A sum of squares for six Majorana fermions with eight couplings

The γᵢ are Hermitian, with γᵢγⱼ + γⱼγᵢ = 2δᵢⱼ, and act on 8 states, of both fermion parities. A string is a Hermitian product such as iγ₁γ₂, and squares to 1. Enclose the lowest eigenvalue E₀ of
  (a) H = −4iγ₁γ₄ − 3γ₁γ₂γ₃γ₅ − 4γ₁γ₂γ₃γ₆ − 3γ₁γ₂γ₄γ₅ + 2γ₁γ₂γ₅γ₆ − 3γ₁γ₃γ₅γ₆ + γ₂γ₃γ₅γ₆ + 4γ₂γ₄γ₅γ₆
  (b) H = −iγ₁γ₄ − γ₁γ₂γ₃γ₅ + γ₁γ₂γ₃γ₆ − γ₁γ₂γ₄γ₅ − γ₁γ₂γ₅γ₆ + γ₁γ₃γ₅γ₆ − γ₂γ₃γ₅γ₆ + γ₂γ₄γ₅γ₆

Bounds are rounded outwards (lower ones down, upper ones up). Unless stated otherwise, percentages come from the rounded numbers as printed.

(a) Giving each term its own lowest eigenvalue, E₀ ≥ −24. The aim is to write the energy as a constant plus squares A†A, whose means cannot be negative. Take
  A₁ = 6γ₂γ₄γ₅γ₆ + γ₁γ₄ + iγ₂γ₅ − 3iγ₁γ₂γ₅γ₆ − 3γ₁γ₂γ₃γ₄ − 4γ₁γ₃γ₄γ₅ + 2γ₁γ₃γ₄γ₆
    A₁†A₁ = 76 + 12γ₁γ₂γ₅γ₆ + 12iγ₄γ₆ − 36iγ₁γ₄ − 36γ₁γ₃γ₅γ₆ − 48γ₁γ₂γ₃γ₆ − 24γ₁γ₂γ₃γ₅ + 4iγ₁γ₂γ₃γ₄γ₅γ₆
  A₂ = 4 + 6γ₂γ₄γ₅γ₆ + γ₁γ₄ − γ₃γ₄ − 3γ₁γ₆ − iγ₂γ₅ − iγ₁γ₂γ₅γ₆ + γ₁γ₃γ₄γ₆
    A₂†A₂ = 66 + 48γ₂γ₄γ₅γ₆ − 12iγ₁γ₄ − 2iγ₂γ₅ + 12γ₁γ₂γ₅γ₆ + 2γ₁γ₃γ₄γ₆ + 12γ₂γ₃γ₅γ₆ − 36γ₁γ₂γ₄γ₅ − 12iγ₄γ₆ − 12γ₁γ₂γ₃γ₅ − 4iγ₁γ₂γ₃γ₄γ₅γ₆
Let W = A₁†A₁ + A₂†A₂, and compare it with the energy term by term:
operator | coefficient in W | in 12H
iγ₁γ₄ | −36 − 12 = −48 | −48
γ₁γ₂γ₃γ₅ | −24 − 12 = −36 | −36
γ₁γ₂γ₃γ₆ | −48 | −48
γ₁γ₂γ₄γ₅ | −36 | −36
γ₁γ₂γ₅γ₆ | 12 + 12 = 24 | 24
γ₁γ₃γ₅γ₆ | −36 | −36
γ₂γ₃γ₅γ₆ | 12 | 12
γ₂γ₄γ₅γ₆ | 48 | 48
iγ₄γ₆ | 12 − 12 = 0 | 0
iγ₁γ₂γ₃γ₄γ₅γ₆ | 4 − 4 = 0 | 0
iγ₂γ₅ | −2 | 0
γ₁γ₃γ₄γ₆ | 2 | 0
1 | 76 + 66 = 142 | 0
So 12H = W − 142 + 2iγ₂γ₅ − 2γ₁γ₃γ₄γ₆. As ⟨W⟩ ≥ 0 and no string's mean exceeds 1 in size, E₀ ≥ (−142 − 2 − 2)/12 = −73/6 ≥ −12.1667.

For an upper bound, start from the uniform mixture with γ₁γ₂γ₃γ₆ = 1, γ₂γ₄γ₅γ₆ = −1. With c = cos θ and s = sin θ, U = exp(iθG/2) has U†PU = cP + i·sPG if P anticommutes with G. Apply U in turn for
  G = iγ₁γ₆, c₁ = 4/5, s₁ = −3/5
  G = γ₂γ₃γ₄γ₆, c₂ = 15/17, s₂ = −8/17
  G = iγ₂γ₅, c₃ = 4/5, s₃ = −3/5
  G = iγ₅γ₆, c₄ = 12/13, s₄ = −5/13
Only products of the fixed strings have nonzero means in the starting state, so ⟨iγ₁γ₄⟩ = −s₂ = 8/17, ⟨γ₁γ₂γ₃γ₅⟩ = −c₂c₃s₄ = 60/221, ⟨γ₁γ₂γ₃γ₆⟩ = c₂c₃c₄ = 144/221, ⟨γ₁γ₂γ₄γ₅⟩ = −s₁c₄ = 36/65, ⟨γ₁γ₂γ₅γ₆⟩ = ⟨γ₂γ₃γ₅γ₆⟩ = 0, ⟨γ₁γ₃γ₅γ₆⟩ = −c₂s₃ = 9/17, ⟨γ₂γ₄γ₅γ₆⟩ = −c₁c₂ = −12/17. This gives ⟨H⟩ = −4·(8/17) − 3·(60/221) − 4·(144/221) − 3·(36/65) − 3·(9/17) + 4·(−12/17) = −967/85 ≤ −11.3764.

Hence −12.1667 ≤ E₀ ≤ −11.3764, a gap of 6.9% of the trial energy's depth below the spectrum's mean (at 0). Numerically (uncertified) E₀ ≈ −11.7626, so the lower bound has 51% of the slack. Of the unrounded lower bound's slack in the ground state, in shares rounded to add up, the squares in turn hold 3%, 5%, and the leftover terms 92%.

(b) Term by term, E₀ ≥ −8. Take
  A₁ = 3 + 4γ₂γ₄γ₅γ₆ − γ₁γ₄ − 3γ₁γ₆
    A₁†A₁ = 35 + 24γ₂γ₄γ₅γ₆ − 8γ₁γ₂γ₅γ₆ − 24γ₁γ₂γ₄γ₅
  A₂ = 2 − 8γ₁γ₂γ₅γ₆ − 3γ₁γ₃ − 3γ₂γ₃ + 3γ₃γ₅ + 3γ₃γ₆ − 3iγ₂γ₄γ₅γ₆
    A₂†A₂ = 113 − 32γ₁γ₂γ₅γ₆ − 48γ₂γ₃γ₅γ₆ + 48γ₁γ₃γ₅γ₆ + 48γ₁γ₂γ₃γ₆ − 48γ₁γ₂γ₃γ₅ − 48iγ₁γ₄ + 18iγ₁γ₂γ₃γ₄γ₅γ₆
Let W = 2A₁†A₁ + A₂†A₂:
operator | in W | in 48H
iγ₁γ₄ | −48 | −48
γ₁γ₂γ₃γ₅ | −48 | −48
γ₁γ₂γ₃γ₆ | 48 | 48
γ₁γ₂γ₄γ₅ | 2·(−24) = −48 | −48
γ₁γ₂γ₅γ₆ | 2·(−8) − 32 = −48 | −48
γ₁γ₃γ₅γ₆ | 48 | 48
γ₂γ₃γ₅γ₆ | −48 | −48
γ₂γ₄γ₅γ₆ | 2·24 = 48 | 48
iγ₁γ₂γ₃γ₄γ₅γ₆ | 18 | 0
1 | 2·35 + 113 = 183 | 0
So 48H = W − 183 − 18iγ₁γ₂γ₃γ₄γ₅γ₆. Thus E₀ ≥ (−183 − 18)/48 = −67/16 = −4.1875.

For an upper bound, start from the state with iγ₁γ₄ = iγ₂γ₅ = iγ₃γ₆ = 1. Apply U in turn for
  G = iγ₃γ₄, c₁ = 4/5, s₁ = −3/5
  G = iγ₁γ₂, c₂ = 12/13, s₂ = 5/13
  G = iγ₁γ₅, c₃ = 12/13, s₃ = 5/13
  G = iγ₄γ₆, c₄ = 24/25, s₄ = −7/25
Then ⟨iγ₁γ₄⟩ = ⟨γ₂γ₃γ₅γ₆⟩ = c₁c₂c₃c₄ = 13824/21125, ⟨γ₁γ₂γ₃γ₅⟩ = −s₁ = 3/5, ⟨γ₁γ₂γ₃γ₆⟩ = −c₁c₂s₃c₄ = −1152/4225, ⟨γ₁γ₂γ₄γ₅⟩ = c₁c₄ = 96/125, ⟨γ₁γ₂γ₅γ₆⟩ = −c₁s₄ = 28/125, ⟨γ₁γ₃γ₅γ₆⟩ = −c₁s₂c₄ = −96/325, ⟨γ₂γ₄γ₅γ₆⟩ = s₁c₂c₃ = −432/845. This gives ⟨H⟩ = −13824/21125 − 3/5 − 1152/4225 − 96/125 − 28/125 − 96/325 − 13824/21125 − 432/845 ≤ −3.9800.

Hence −4.1875 ≤ E₀ ≤ −3.9800, a gap of 5.2% of the trial energy's depth below the spectrum's mean (at 0). Numerically E₀ ≈ −4.1486, so the upper bound has 81% of the slack. The squares hold 69%, 31%, and the leftover terms 0%.